Temple's bound for an excited level of H₇⁶⁺ as a piece of the simple cubic lattice

Nuclei 1–7, each of charge 1, are fixed at (0,1,0), (0,1,2), (1,0,0), (1,0,2), (1,1,0), (1,1,1) and (1,1,2), in units of 2.5. An electron in ℝ³, at distances r₁, …, r₇ from them, has H = −½Δ − 1/r₁ − … − 1/r₇ in atomic units. We enclose the lowest level E that transforms like z under C₂v, about the centroid, from a trial function's mean ⟨H⟩ and variance σ².

Bounds are rounded outwards (lower ones down, upper ones up), and gaps come from the printed numbers. Each basis's ⟨H⟩ and Eckart's numerator are rounded up, and ρ and Eckart's denominator down.

The point group C₂v makes the sites within {1–4} and {5,7} equivalent. The distances, which the sums use unrounded, are
site | to 1 | to 2 | to 3 | to 4 | to 5 | to 6 | to 7 | others' charge/distance, summed
1 | 0 | 5 | 3.54 | 6.12 | 2.5 | 3.54 | 5.59 | 1.51
5 | 2.5 | 5.59 | 2.5 | 5.59 | 0 | 2.5 | 5 | 1.76
6 | 3.54 | 3.54 | 3.54 | 3.54 | 2.5 | 0 | 2.5 | 1.93

All trial functions below have E's symmetry. If ρ is at most the next level of that symmetry, then ⟨(H−E)(H−ρ)⟩ ≥ 0, so E ≥ ⟨H⟩ − σ²/(ρ − ⟨H⟩) once ⟨H⟩ < ρ. Birman–Schwinger with N Sturmian shells on each of the 7 sites and a bounded tail certifies these floors under the first three such levels:
N | lowest | second | third | time
2 | −4.52 | −4.49 | −3.28 | 20 ms
4 | −2.72 | −2.47 | −1.85 | 30 ms
6 | −2.41 | −2.01 | −1.54 | 80 ms
8 | −2.36 | −1.89 | −1.49 | 0.2 s
12 | −2.34 | −1.85 | −1.48 | 7.7 s
13 | −2.336 | −1.848 | −1.476 | 7.4 s
So take ρ = −1.85.

As a first trial function u, add up
4e^(−0.6rᵢ²) + 2e^(−4rᵢ²) for i = 1,3, and its negative for i = 2,4;
e^(−0.12rᵢ²) + 10e^(−0.6rᵢ²) + 5e^(−4rᵢ²) for i = 5, and its negative for i = 7.
With T = −½Δ and V = T − H, normalized u has ⟨T⟩ = 0.695, ⟨V⟩ = 2.940, ‖Tu‖² = 1.440, 2⟨Tu,Vu⟩ = 5.849 and ⟨V²⟩ = 9.855. So ⟨H⟩ is in [−2.245, −2.244] and σ² = ‖Hu‖² − ⟨H⟩² ≈ 1.440 − 5.849 + 9.855 − 5.038, from unrounded integrals, is at most 0.408, which gives E ≥ −2.245 − 0.408/0.394 ≥ −3.29.

Now give each site Gaussians with exponents 0.012×2.5ʲ, j = 0–32 for s, 0–16 for p, 0–7 for d and 2–5 for f, and keep their combinations of that symmetry; the interval integrals take 29 s. Temple uses the Ritz vector, and Lehmann's bound is Temple's maximized over the basis, which grows in j or in angular momentum, whichever gives the smaller σ². The split is the percentage of σ² within 0.1 of a site, from 0.1 to 1, and beyond 1 (uncertified).
basis | size | ⟨H⟩ | σ² ≤ | split | Temple | Lehmann | its gap/(−E)
s, j≤4 | 10 | −2.234 | 0.418 | 31/50/19 | −3.33 | −3.20 | 41%
s, j≤7 | 16 | −2.275 | 0.272 | 66/17/17 | −2.92 | −2.82 | 23%
s, j≤11 | 24 | −2.277 | 0.106 | 39/17/44 | −2.53 | −2.51 | 10%
sp, j≤11 | 96 | −2.3284 | 0.0413 | 88/2/10 | −2.415 | −2.409 | 3.5%
sp, j≤16 | 136 | −2.3284 | 0.00871 | 44/9/47 | −2.347 | −2.345 | 0.71%
spd, j≤16 | 208 | −2.33060 | 0.00390 | 96/1/3 | −2.3388 | −2.3385 | 0.34%
spd, j≤21 | 218 | −2.33060 | 0.000542 | 71/6/23 | −2.3318 | −2.3317 | 0.047%
spd, j≤26 | 228 | −2.330603 | 0.000199 | 20/18/62 | −2.33102 | −2.33099 | 0.017%
spdf, j≤26 | 280 | −2.330636 | 5.54×10⁻⁵ | 72/12/16 | −2.33076 | −2.33074 | 0.0045%
spdf, j≤32 | 292 | −2.3306369 | 1.90×10⁻⁵ | 19/34/47 | −2.330677 | −2.330667 | 0.0013%
In the last row Temple's bound is 1.90×10⁻⁵/0.481 ≈ 4.0×10⁻⁵ under ⟨H⟩, and beats the Sturmian floor −2.336.

Raising the top exponent from 27940 to 2.7×10⁶ divides σ² by 7.2 and lifts Temple's bound by 0.0070, while the unrounded ⟨H⟩ moves by 5×10⁻⁹. A missing cusp costs variance in proportion to (charge × ψ)² at the site. The best ψ has |ψ| = 0.15 at {1–4}, |ψ| = 0.36 at {5,7} and |ψ| < 0.0001 at {6}, which, counting every site, predicts shares of 26%, 74% and <1%; within 0.1 of the sites, the row spd, j≤16 has 27%, 73% and <1%.

Leaving out some of the 292 functions moves the two unrounded bounds as follows:
left out | ⟨H⟩ rises by | Lehmann falls by
j>11 | 4.7×10⁻⁶ | 0.068
exponents up to 0.03 | 2.1×10⁻⁸ | 3.8×10⁻⁷
p | 0.0015 | 0.015
d | 0.0012 | 0.0037
f | 3.4×10⁻⁵ | 0.00024
those on {1–4} | 0.019 | 0.012
those on {5,7} | 0.037 | 0.032
those on {6} | 0.00027 | 0.0028

The second level's floor from N = 4, −2.47, is under E itself and can't serve as ρ. With ρ = −2.01 from N = 6, Temple's last gap would be 5.9×10⁻⁵ in place of 4.0×10⁻⁵. Lehmann's method with two levels under ρ = −1.48 gives E ≥ −2.330654. Its floor for the second level of this symmetry, with the second Ritz value, puts that level in [−1.837647, −1.837594], which is [0.492989, 0.493060] above E. By Eckart's inequality, at most (⟨H⟩ − E)/(ρ − E) ≤ 1.8×10⁻⁵/0.480 ≤ 3.8×10⁻⁵ of the last Ritz vector's squared norm lies outside the true state. Altogether −2.330654 ≤ E ≤ −2.3306369.